Quantum Max Cut on a graph with 6 vertices and 7 edges

On 6 qubits, hᵢⱼ = (1 − SWAPᵢⱼ)/2 projects on a singlet. Bound the top eigenvalue λ of Σ hᵢⱼ over the 7 edges 1–2, 2–3, 2–4, 2–5, 2–6, 4–5, 5–6.

Bounds are rounded outwards (lower ones down, upper ones up). Percentages come from the printed bounds, and the share of λ that the matching achieves is rounded down.

Any state's score bounds λ from below. A maximum cut, {1,3,4,6} | {2,5}, misses 2–5, and scores 6/2 as a product state. Singlets on the matching 2–6, 4–5 leave 1/4 on the other edges, and score 2 + 5/4 = 3.25.

From above, a star of d edges has Σh ≤ (d+1)/2, so the positive parts of 2⟨h⟩ − 1 form a fractional matching. Its dual, yᵢ + yⱼ ≥ 1 with y = 1 on {2,5} (0 elsewhere), gives λ ≤ (7 + 2)/2 = 4.5.

Squares of Hermitian operators are nonnegative, and expand by h² = h and {hᵢⱼ, hᵢₖ} = (hᵢⱼ + hᵢₖ − hⱼₖ)/2.
  (9 − 4(h₁₂ + h₂₃) − 3(h₂₄ + h₂₆) − h₂₅)² = 81 − 34(h₁₂ + h₂₃) − 27(h₂₄ + h₂₆) − 10h₂₅ − 8h₁₃ − 6(h₁₄ + h₁₆ + h₃₄ + h₃₆) − 2(h₁₅ + h₃₅) − 1.5(h₄₅ + h₅₆) − 4.5h₄₆, weight 7
  (5 − 2h₂₅ − 3(h₄₅ + h₅₆))² = 25 − 10h₂₅ − 13.5(h₄₅ + h₅₆) − 3(h₂₄ + h₂₆) − 4.5h₄₆, weight 17
The weighted sum is ≥ 0, with constant 7×81 + 17×25 = 992. Dropping non-edges, each coefficient of −h should reach 240:
  1–2, 2–3: 7×34 = 238, short by 2 each
  2–4, 2–6: 7×27 + 17×3 = 240
  2–5: 7×10 + 17×10 = 240
  4–5, 5–6: 7×1.5 + 17×13.5 = 240
Since h ≤ 1, λ ≤ (992 + 4)/240 = 4.15.

Diagonalization certifies 3.99999 ≤ λ ≤ 4.00001. Measured from the lower end, the stars are 13% off and these squares 3.8%. At level k of a hierarchy, a semidefinite program finds the best sum of squares of degree-k polynomials in Paulis or swaps:
  Pauli level 1 (8 moments): λ ≤ 5.5001, 38% off
  swap level 1 (25 moments): λ ≤ 4.00001, <0.001% off
  Pauli level 2 (25 moments): λ ≤ 4.00001, <0.001% off
  swap level 2 (31 moments): λ ≤ 4.00001, <0.001% off

Total spin 3 scores 0. For each lower total spin S, the top eigenvalue, and its bound from swap level 1 with ⟨hS²⟩ = S(S+1)⟨h⟩ imposed:
  S = 2, irrep [5,1], dimension 6 − 1 = 5: 3; bound 3.001
  S = 1, irrep [4,2], dimension 15 − 6 = 9: 4; bound 4.001
  S = 0, irrep [3,3], dimension 20 − 15 = 5: 3.5; bound 3.501
Only S = 1 has a bound reaching λ.

By the printed squares alone, the matching achieves 3.25/4.15 ≥ 78.3% of λ.